A ground-state bootstrap for a spin-½ chain of period two with XXZ, YYX, YYZ, XZ and ZZ terms

Each cell n ∈ ℤ has two spins ½, with Pauli matrices (Xₙ, Yₙ, Zₙ) and (X′ₙ, Y′ₙ, Z′ₙ), and

H = Σₙ [X′ₙXₙ₊₁Z′ₙ₊₁ + 0.5 YₙY′ₙXₙ₊₁ + YₙY′ₙZₙ₊₁ − 1.5 XₙZ′ₙ − 2 ZₙZ′ₙ].

Without a trial state, bound ⟨ZₙZ′ₙ⟩ and the energy per cell, e, in every translation-invariant ground state.

Bounds are rounded outwards (lower ones down, upper ones up). Widths and percentages come from the printed bounds.

A ground state is stationary and no local operator A can lower its energy, so ⟨[H, A]⟩ = 0 and ⟨A†[H, A]⟩ ≥ 0. For example,

[H, Xₙ] = 2i(−2YₙZ′ₙ + Yₙ₋₁Y′ₙ₋₁Yₙ − 0.5ZₙY′ₙXₙ₊₁ − ZₙY′ₙZₙ₊₁),
[H, Zₙ] = 2i(1.5YₙZ′ₙ − 0.5Yₙ₋₁Y′ₙ₋₁Yₙ − X′ₙ₋₁YₙZ′ₙ + 0.5XₙY′ₙXₙ₊₁ + XₙY′ₙZₙ₊₁),
[H, X′ₙ] = 2i(−1.5XₙY′ₙ − 2ZₙY′ₙ + X′ₙ₋₁XₙY′ₙ − 0.5YₙZ′ₙXₙ₊₁ − YₙZ′ₙZₙ₊₁),
[H, Z′ₙ] = 2i(0.5YₙX′ₙXₙ₊₁ + YₙX′ₙZₙ₊₁ − Y′ₙXₙ₊₁Z′ₙ₊₁).

A semidefinite program over locally translation-invariant density matrices on five spins (ordered 1, 1′, 2, …) gives only ⟨ZₙZ′ₙ⟩ ≥ −1. Each line adds one equation, or the real part of one inequality, rescaled and with its strings translated to the origin. It was picked for its gain and brevity, from up to 12 violated ones tried at that step. Its value at the previous optimum and the program's new bound follow.
- A = 2Y′₁ − iX₁X′₁ − 2iZ₁X′₁: ⟨8X′₁ + 23X₁Z′₁ + 38Z₁Z′₁ − 18X′₁X₂Z′₂ − 4X′₁Z₂Z′₂⟩ ≥ 44 (was −38.00), and now ⟨ZₙZ′ₙ⟩ ≥ 0.630.
- A = X′₁Y₂: ⟨2Z₁Z′₁ − 3X₁Y′₁Y₂ − 4Z₁Y′₁Y₂ + 4X′₁X₂Z′₂ − 3X′₁Z₂Z′₂ + 2X′₁X₂Y′₂Y₃⟩ = 0 (was −0.90), and now ⟨ZₙZ′ₙ⟩ ≥ 0.640.
- A = Y₁: ⟨4X₁Z′₁ − 3Z₁Z′₁ − 2Y₁Y′₁X₂ + Y₁Y′₁Z₂ + 2X′₁Z₂Z′₂⟩ = 0 (was 0.66), and now ⟨ZₙZ′ₙ⟩ ≥ 0.643.
- A = 2X₁X′₁ − Y₁Y′₁ − 2Z₁X′₁: ⟨4X₁Z′₁ − 4Z₁Z′₁ + 13Y₁Y′₁X₂ + 14Y₁Y′₁Z₂ + 10X′₁X₂Z′₂ − 8X′₁Z₂Z′₂ + 12Y₁Y′₁Z′₂⟩ ≤ 0 (was 14.19), and now ⟨ZₙZ′ₙ⟩ ≥ 0.646.

Starting afresh from ⟨ZₙZ′ₙ⟩ ≤ 1:
- A = Y₁: ⟨4X₁Z′₁ − 3Z₁Z′₁ − 2Y₁Y′₁X₂ + Y₁Y′₁Z₂ + 2X′₁Z₂Z′₂⟩ = 0 (was −3.00), and now ⟨ZₙZ′ₙ⟩ ≤ 0.887.
- A = Z₁Y′₁: ⟨4X′₁ + X₁X₂ + 2X₁Z₂ − Y₁Y′₁Y₂Y′₂ + 2Z₁Z′₁X₂Z′₂⟩ = 0 (was 0.95), and now ⟨ZₙZ′ₙ⟩ ≤ 0.869.
- A = Y₁X′₁: ⟨Z′₁X₂ + 2Z′₁Z₂ + 2Y₁Y′₁X₂X′₂ − Y₁Y′₁Z₂X′₂⟩ = 0 (was −3.04), and now ⟨ZₙZ′ₙ⟩ ≤ 0.842.
- A = X′₁Y₂: ⟨2Z₁Z′₁ − 3X₁Y′₁Y₂ − 4Z₁Y′₁Y₂ + 4X′₁X₂Z′₂ − 3X′₁Z₂Z′₂ + 2X′₁X₂Y′₂Y₃⟩ = 0 (was 1.13), and now ⟨ZₙZ′ₙ⟩ ≤ 0.832.

Starting afresh from e ≤ 3.428:
- A = 2Y₁ − 2iX₁Z′₁ + iZ₁Z′₁: ⟨8X′₁ + 23X₁Z′₁ + 38Z₁Z′₁ − 9Y₁Y′₁X₂ − 18Y₁Y′₁Z₂ − 20X′₁X₂Z′₂ − 4X′₁Z₂Z′₂ + 20Y₁Y′₁Z′₂⟩ ≥ 44 (was −76.12), and now e ≤ −1.551.
- A = X₁Y′₁ + 3Y₁X′₁: ⟨3X₁Z′₁ + 6X₁X′₁X₂ + 12X₁X′₁Z₂ − 19Y₁Y′₁X₂ − 40Y₁Y′₁Z₂ − 4X′₁X₂Z′₂ − 12Y₁Y′₁Z′₂⟩ ≥ 0 (was −42.20), and now e ≤ −2.054.
- A = 2Y′₁ − iX₁X′₁ − 2iZ₁X′₁: ⟨8X′₁ + 23X₁Z′₁ + 38Z₁Z′₁ − 18X′₁X₂Z′₂ − 4X′₁Z₂Z′₂⟩ ≥ 44 (was 36.22), and now e ≤ −2.334.

The state may be averaged over complex conjugation and over the Pauli strings that commute with H, which settles many equations. With the remaining ones that fit the window (for single strings A within it), and the inequalities of all A on k adjacent spins, the bounds are as follows. Widths are those of e, relative to the estimate |e| ≈ 3.32598 from the trial state below.

spins | k | equations | ⟨ZₙZ′ₙ⟩ | e | width / |e| | time
4 | 1 | 4 | −0.659 to 0.844 | −3.789 to 0.001 | 114% | 0.1 s
5 | 2 | 11 | 0.686 to 0.815 | −3.4236 to −2.557 | 26% | 0.6 s
6 | 3 | 67 | 0.731 to 0.784 | −3.402 to −3.209 | 5.8% | 10 s

A matrix-product state of bond dimension 32 has ⟨ZₙZ′ₙ⟩ = 0.7644 and proves e ≤ −3.32598. On five spins:

conditions | ⟨ZₙZ′ₙ⟩
equations only | −0.818 to 0.818
equations, k = 1 | −0.498 to 0.818
equations, k = 2 | 0.686 to 0.815
e ≤ −3.32598 only | 0.560 to 0.904
equations, k = 2, e ≤ −3.32598 | 0.704 to 0.802

The interval from commutators, of width 0.129, is 2.7 times narrower than the one from the trial energy, of width 0.344. On five spins positivity alone gives e ≥ −3.4276, and commutators raise that to −3.4236, closing about 4% of its gap to −3.32598. Without a trial state, the best bounds are 0.731 ≤ ⟨ZₙZ′ₙ⟩ ≤ 0.784 and −3.402 ≤ e ≤ −3.209. They come from the first table's row for six spins. The programs' certificates are not printed.